The occupation of 29a in trifluoroacetic acid from energy bounds alone

Trifluoroacetic acid, C₂HF₃O₂, has the SMILES OC(=O)C(F)(F)F, whose order numbers its heavy atoms. The conformer taken has these (x, y, z) in Å: O1 (−0.04, 0.96, −1.19), C2 (0.03, −0.24, −0.60), O3 (0.06, −1.31, −1.16), C4 (0.02, −0.09, 0.93), F5 (0.38, −1.24, 1.51), F6 (−1.23, 0.23, 1.34), F7 (0.85, 0.88, 1.33), H on O1 (−0.07, 0.81, −2.15). Ĥ is the Coulomb Hamiltonian of 8 electrons (48 more are frozen) in 6 orbitals: 25a² 26a² 27a² 28a² of Hartree–Fock (RHF) in cc-pVDZ, and the span of their 2 most occupied MP2 natural virtuals. Its rounded integrals define a finite-basis problem, not the continuum one. Energies are in mEh, with totals counted from E(RHF) = −524.404 Eh. The Fock levels are 25a −656 (42% on O1), 26a −613 (30% on O1), 27a −520 (53% on O3), 28a −500 (72% on O3), 29a 311 (57% on C2) and 30a 822. Percentages are uncertified weights of orbitals on atoms and, below, of vectors in excitations i → a of the RHF determinant (only the largest are listed).

ψ is the lowest of 105 ¹A states (in C₁), and A is the occupation of 29a, the number of electrons in that orbital. Operators are projected on these states. Enclose ⟨A⟩ in ψ from the concavity of the lowest energy of Ĥ + λA, using a sharp floor under the second level and these trial states, found anew at each λ in fixed orbitals: Ritz vectors in the Hartree–Fock determinant's Krylov spaces. Bounds are rounded outwards. Widths are taken from the printed bounds; other table entries, intermediate steps and diagnostics use unrounded values.

As exceptions, the worked example's bounds on ⟨A⟩, its δ, each λ* and ratios quoted in the text come from the printed numbers. The Ritz bound U is rounded up, and Temple's L down.

The RHF value is 0. A's spectrum lies between A₋ = 0 and A₊ = 2. With ψ as a trial state, the lowest ¹A level of Ĥ + λA obeys E₀(λ) ≤ E₀(0) + λ⟨A⟩. So ⟨A⟩ is enclosed by a Ritz bound U ≥ E₀(0) and Temple's L = E − σ²/(β − E) ≤ E₀(±λ), where E and σ are a trial state's mean energy and spread. β is the second level (at λ = 0, 96% 28a → 29a) rounded down, and is proved by an untimed Cholesky factorization after lifting the lowest state. λ is in mEh.

Krylov 4 (4 functions) has U = −48.191. At λ = 100, L = −44.4275 − 10.490²/(447 + 44.4275) ≈ −44.652, so ⟨A⟩ ≥ (−44.652 + 48.191)/100 ≈ 0.035. At λ = −50, L = −50.4858 − 16.517²/(295 + 50.4858) ≈ −51.276, so ⟨A⟩ ≤ (−48.191 + 51.276)/50 ≈ 0.062.
λ | E | σ | β | L | ⟨A⟩
−200 | −60.157 | 30.2 | 142 | −64.659 | ≤ 0.083
−100 | −53.157 | 19.9 | 244 | −54.486 | ≤ 0.063
−50 | −50.486 | 16.5 | 295 | −51.276 | ≤ 0.062
−20 | −49.070 | 14.9 | 326 | −49.662 | ≤ 0.074
−10 | −48.625 | 14.4 | 336 | −49.165 | ≤ 0.098
0 | −48.191 | 14.0 | 346 | −48.686 | –
20 | −47.360 | 13.1 | 366 | −47.776 | ≥ 0.020
50 | −46.192 | 12.0 | 397 | −46.517 | ≥ 0.033
100 | −44.428 | 10.5 | 447 | −44.652 | ≥ 0.035
200 | −41.441 | 8.42 | 548 | −41.562 | ≥ 0.033
500 | −35.174 | 5.66 | 849 | −35.210 | ≥ 0.025

Summed over excited states, the uncertified curvature −E₀″(0) is χ = 2×0.0623²/675 (86% 25a → 29a) + 2×0.171²/1010 (68% 27a² → 29a²) + 2×0.0963²/1206 (49% 25a 27a → 29a²) + 2×0.103²/1624 (62% 27a 28a → 29a 30a) + … ≈ 0.000125. If the uncertainty δ = U − L(0) = 0.495 and χ stayed constant, ±λ would give a width of 2δ/λ + χλ, which is least, 0.022, at λ* = √(0.990/0.000125) ≈ 89. Of the actual 0.027, rounding aside, about 54% comes from the errors of L, 33% from curvature and the rest from the error of U. Upper bounds E cannot replace L: doing so at λ = ±10 would claim [0.04213, 0.04331], and miss the true 0.04355.

For each trial space, trying round λ in a range set by λ*, the excitation gap and A's spread, and with the width in units of 0.0436, the distance from RHF's 0 to the uncertified true 0.0436:
trial | dimension | ms each | δ | λ* | best λ tried | lower | upper | width
RHF | 1 | <0.1 | 240 | 2000 | 2000, −200 | A₋ | A₊ | 46
Krylov 2 | 2 | 0.2 | 16 | 510 | 500, −100 | 0.01 | 0.31 | 6.9
Krylov 4 | 4 | 0.3 | 0.49 | 89 | 100, −50 | 0.035 | 0.062 | 0.62
Krylov 6 | 6 | 0.4 | 0.031 | 22 | ±20 | 0.0409 | 0.0467 | 0.13
Krylov 8 | 8 | 0.5 | 0.0020 | 5.7 | ±5 | 0.0428 | 0.0443 | 0.034

From Krylov 4 to Krylov 8, δ shrinks 240-fold and the width 18-fold. The largest changes of occupation from RHF are 25a −0.007, 27a −0.037, 28a −0.015, 29a +0.044 and 30a +0.016 (uncertified).

Varying C4–F6 (moving its two sides rigidly), with new orbitals, Krylov 8 gives:
C4–F6 | RHF value | β − U | δ | λ | lower | upper
1.20 Å | 0 | 396 | 0.0019 | ±5 | 0.0421 | 0.0436
1.35 Å | 0 | 394 | 0.0020 | ±5 | 0.0428 | 0.0443
1.60 Å | 0 | 386 | 0.0023 | 10, −5 | 0.0332 | 0.0347
2.20 Å | 0 | 168 | 0.060 | ±10 | 0.129 | 0.149

So ⟨A⟩ is lower at 1.60 Å than at any other value shown.